The mixture A₂B₂C₂ in a one-dimensional trap, with Gaussian forces

Two bosons A of mass 3, two bosons B of mass 6 and two bosons C of mass 1 move in ℝ, each with p²/2m + ½mx² (ħ = ω = 1). A pair at distance r has V = −2 exp(−r²/4) for AA, V = −2 exp(−r²/4) for AB, V = 2 exp(−r²/4) for AC, V = 0 for BB, V = −8 exp(−r²/4) for BC and V = 4 exp(−r²/4) for CC. E is the ground-state energy.

Bounds, including those on the pairs' levels, are rounded outwards (lower ones down, upper ones up); a tiny safety margin can shift even round values. The gap and percentages come from the printed numbers.

The total mass is 6 + 12 + 2 = 20. Post's identity makes H − 1/2 a sum of pair terms ½wp² + ½kr² + V, with k = mm′/20 and w = (m + m′)²/(20mm′). Bazley's projection certifies their levels.
pair | number | k | w | √(wk) | first order | level ≥
AA | 1 | 9/20 | 1/5 | 0.3000 | 0.1500 − 1.8516 | −1.7371
AB | 4 | 9/10 | 9/40 | 0.4500 | 0.2250 − 1.8856 | −1.6785
AC | 4 | 3/20 | 4/15 | 0.2000 | 0.1000 + 1.7321 | 1.0570
BB | 1 | 9/5 | 1/5 | 0.6000 | 0.3000 + 0 | 0.2999
BC | 4 | 3/10 | 49/120 | 0.3500 | 0.1750 − 7.0391 | −7.3553
CC | 1 | 1/20 | 1/5 | 0.1000 | 0.0500 + 3.2660 | 0.6009
So E ≥ 0.5 − 1.7371 − 4 × 1.6785 + 4 × 1.0570 + 0.2999 − 4 × 7.3553 + 0.6009 = −32.2435.

The internal kinetic energy of A₂, B₂ and C₂ can be reshared, since any normalized mix of pᵢ − P/N, pⱼ − P′/N′ and two species' relative momentum is conjugate to r, with P and P′ their total momenta. A share s from N bosons of total mass M gives like pairs w = 4s/M, and n unlike pairs √w = Σ√(s(N − 1)²/Mn) + √((M + M′)²/20MM′n). A gives 0.364 (was 3/10) to AA, 0.497 (was 3/5) to AB and 0.139 (was 1/10) to AC; B gives 0.242 (was 3/10) to AB, 0.244 (was 3/5) to BB and 0.514 (was 1/10) to BC; C gives 0.108 (was 3/10) to AC, 0.819 (was 3/5) to BC and 0.073 (was 1/10) to CC (0.74 s to optimize).
pair | w, rounded down | √(wk) | first order | level ≥
AA | 0.364 × 2/3 ≥ 0.24266 | 0.3304 | 0.1652 − 1.8384 | −1.7111
AB | [√(0.497 × 1/24) + √(0.242 × 1/48) + √(9/160)]² ≥ 0.20437 | 0.42887 | 0.2144 − 1.8906 | −1.6934
AC | [√(0.139 × 1/24) + √(0.108 × 1/8) + √(1/15)]² ≥ 0.20294 | 0.17447 | 0.0872 + 1.7604 | 1.0339
BB | 0.244 × 1/3 ≥ 0.081333 | 0.3826 | 0.1913 + 0 | 0.1913
BC | [√(0.514 × 1/48) + √(0.819 × 1/8) + √(49/480)]² ≥ 0.55197 | 0.4069 | 0.2035 − 6.9133 | −7.2538
CC | 0.073 × 2 ≥ 0.14600 | 0.08544 | 0.0427 + 3.3482 | 0.5821
Now E ≥ 0.5 − 1.7111 − 4 × 1.6934 + 4 × 1.0339 + 0.1913 − 4 × 7.2538 + 0.5821 = −32.0909.

From above take exp(−½Σar²), with a = 0.86 for AA, 1.1 for AB, −0.052 for AC, 2.3 for BB, 1.2 for BC and −0.21 for CC. A pair has ⟨r²⟩ = (1/2)R and ⟨exp(−r²/4)⟩ = (1 + R/4)^(−1/2), where R is its resistance in a network of conductances a. Modes within A have stiffness 2 × 0.86 + 2 × 1.1 − 2 × 0.052 = 3.816, within B have stiffness 2 × 1.1 + 2 × 2.3 + 2 × 1.2 = 9.2 and within C have stiffness −2 × 0.052 + 2 × 1.2 − 2 × 0.21 = 1.876. Energies are rounded up.
pair | R | (1/4)a(1/m + 1/m′) | (1/4)kR | ⟨V⟩ | all such pairs
AA | 2/3.816 ≈ 0.5241 | 0.1434 | 0.0590 | −1.8805 | −1.6781
AB | (1/2)/3.816 + (1/2)/9.2 + 1/4.1826 ≈ 0.4245 | 0.1375 | 0.0956 | −1.9016 | −6.6740
AC | (1/2)/3.816 + (1/2)/1.876 + 1/2.08765 ≈ 0.8766 | −0.0173 | 0.0329 | 1.8114 | 7.3080
BB | 2/9.2 ≈ 0.2174 | 0.1917 | 0.0979 | 0 | 0.2896
BC | (1/2)/9.2 + (1/2)/1.876 + 1/4.5817 ≈ 0.53913 | 0.3500 | 0.0405 | −7.5098 | −28.4772
CC | 2/1.876 ≈ 1.0661 | −0.1050 | 0.0134 | 3.5543 | 3.4627
With the centre of mass, E ≤ −25.2690.

So −32.0909 ≤ E ≤ −25.2690. The gap 6.8219 is 14% of the trial state's Σ|⟨V⟩| = 50.3, and resharing closed 2% of Post's. Gaussians of the unrounded widths overshoot the reshared levels by totals of 0.0054 for AA, 0.0311 for AB, 3.4731 for AC, 0.0001 for BB, 0.1618 for BC and 3.0198 for CC, leaving 0.1306 for the trial state's extra kinetic energy and rounding. Attraction wins, as E is below the free 3. Without the trap this state has internal energy −26.615 or less, so some of the atoms bind by themselves.

Changing only AB gives:
V for AB | A's share to AB | Post | reshared | upper
2 exp(−r²/4) | 0.074 | −17.260 | −16.960 | −10.719
−exp(−r²/4) | 0.426 | −28.422 | −28.258 | −21.482
−4 exp(−r²/4) | 0.597 | −39.943 | −39.796 | −32.919